The saturation field of a Heisenberg magnet on an infinite decorated chain of three sites per cell

Site i has spin sᵢ and spin vector Sᵢ (ħ = 1). H is the sum of h over all shifts of the site numbers by multiples of 3. When −BΣᵢ Sᵢᶻ is added, the fully polarized state is a ground state exactly when B ≥ B*. Enclose B* for
  (a) h = S₁·S₃ + S₁·S₄ + S₂·S₃ + S₂·S₄ + S₂·S₆ + S₃·S₆, with spin 1/2 on sites 1 and 3; 5/2 on site 2
  (b) h = 2S₁·S₃ + 2S₁·S₄ + S₂·S₃ + S₂·S₄ + S₂·S₆ + 2S₃·S₆, with all spins 1
  (c) h = 3S₁·S₃ + S₁·S₄ + 3S₂·S₃ + 2S₂·S₄ + S₂·S₆ + S₃·S₆, with all spins 3/2
  (d) h = S₁·S₃ + S₁·S₄ + S₂·S₃ + S₂·S₄ + S₂·S₆ + S₃·S₆, with spin 1/2 on sites 1 and 2; 1 on site 3

Bounds are rounded outwards (lower ones down, upper ones up). Percentages come from the rounded numbers as printed.

(a) Put nᵢ = sᵢ − Sᵢᶻ ≥ 0 and let J be the couplings. Counted from the polarized state, the energy is Σ Jnᵢnⱼ + Σ (B − Σⱼ Jsⱼ)nᵢ plus the transverse exchange. With |A|² = A†A, that exchange is the cross part of W/2, where
  W = (1/4)|4S₁⁺ + S₃⁺|² + |S₁⁺ + S₄⁺|² + |S₂⁺ + S₄⁺|² + |S₂⁺ + S₃⁺ + S₆⁺|² + translates.
The rest of W is Σ κᵢSᵢ⁻Sᵢ⁺, and Sᵢ⁻Sᵢ⁺ = nᵢ(2sᵢ + 1 − nᵢ) ≤ 2sᵢnᵢ. Both W and Σ Jnᵢnⱼ are nonnegative and can be dropped. So no number of flips lowers the energy once B ≥ Σⱼ Jsⱼ + κᵢsᵢ at every site:
site | Σⱼ Jsⱼ | κᵢ | field
1 | 4 | 4 + 1 + 1 + 1 = 7 | 15/2
2 | 3/2 | 1 + 1 = 2 | 13/2
3 | 13/2 | 1/4 + 1 + 1 = 9/4 | 61/8
So B* ≤ 61/8.

One magnon, made by Σ uᵢSᵢ⁻, lowers the energy if B < Σ Jsᵢsⱼ(uᵢ − uⱼ)²/Σ sᵢuᵢ². With u = (−1, 0, 4), changing sign from cell to cell,
  B* ≥ [(1/4)·5² + (1/4)·2² + (5/2)·4² + (5/4)·1² + (1/4)·8²]/[(1/2)·1² + (1/2)·4²] = 129/17 ≥ 7.5882.

Hence 7.5882 ≤ B* ≤ 7.625, a gap of 0.48% of the lower bound.

(b) Now
  W = (5/7)|S₁⁺ + S₃⁺|² + (3/28)|4S₁⁺ + 3S₃⁺|² + 2|S₁⁺ + S₄⁺|² + (1/4)|4S₂⁺ + S₄⁺|² + |S₃⁺ + S₆⁺|² + |S₂⁺ + S₃⁺ + S₆⁺|² + translates.
It is enough that B reach these fields:
site | Σⱼ Jsⱼ | κᵢ | field
1 | 7 | 5/7 + 12/7 + 2 + 2 + 1/4 = 187/28 | 383/28
2 | 3 | 4 + 1 = 5 | 8
3 | 8 | 5/7 + 27/28 + 1 + 1 + 1 + 1 = 159/28 | 383/28
So B* ≤ 383/28.

With u = (−6, −1, 7), changing sign from cell to cell,
  B* ≥ [2·13² + 2·12² + 8² + 7² + 6² + 2·14²]/[6² + 1² + 7²] = 1167/86 ≥ 13.5697.

Hence 13.5697 ≤ B* ≤ 13.6786, a gap of 0.80% of the lower bound.

(c) Now
  W = (3/20)|3S₁⁺ + 2S₃⁺|² + (7/40)|4S₁⁺ + 3S₃⁺|² + |S₁⁺ + S₄⁺|² + (23/40)|2S₂⁺ + S₃⁺|² + |2S₂⁺ + S₄⁺|² + (7/20)|2S₂⁺ + 2S₃⁺ + S₆⁺|² + (1/20)|3S₂⁺ + 3S₃⁺ + 2S₆⁺|² + translates.
It is enough that B reach these fields:
site | Σⱼ Jsⱼ | κᵢ | field
1 | 21/2 | 27/20 + 14/5 + 1 + 1 + 1 = 143/20 | 849/40
2 | 9 | 23/10 + 4 + 7/5 + 9/20 = 163/20 | 849/40
3 | 27/2 | 3/5 + 63/40 + 23/40 + 7/5 + 7/20 + 9/20 + 1/5 = 103/20 | 849/40
So B* ≤ 849/40.

With u = (−5, −3, 7), changing sign from cell to cell,
  B* ≥ [(27/4)·12² + 9·10² + (9/2)·8² + (9/4)·4² + (9/4)·14²]/[(3/2)·5² + (3/2)·3² + (3/2)·7²] = 1758/83 ≥ 21.1807.

Hence 21.1807 ≤ B* ≤ 21.225, a gap of 0.21% of the lower bound.

(d) Now
  W = (1/4)|4S₁⁺ + S₃⁺|² + |S₁⁺ + S₄⁺|² + (1/2)|2S₂⁺ + S₄⁺|² + |S₂⁺ + S₃⁺ + S₆⁺|² + translates.
It is enough that B reach these fields:
site | Σⱼ Jsⱼ | κᵢ | field
1 | 5/2 | 4 + 1 + 1 + 1/2 = 13/2 | 23/4
2 | 5/2 | 2 + 1 = 3 | 4
3 | 7/2 | 1/4 + 1 + 1 = 9/4 | 23/4
So B* ≤ 23/4.

With u = (−1, 0, 2), changing sign from cell to cell,
  B* ≥ [(1/2)·3² + (5/4)·2² + (1/4)·1² + 4²]/[(1/2)·1² + 2²] = 103/18 ≥ 5.7222.

Hence 5.7222 ≤ B* ≤ 5.75, a gap of 0.49% of the lower bound.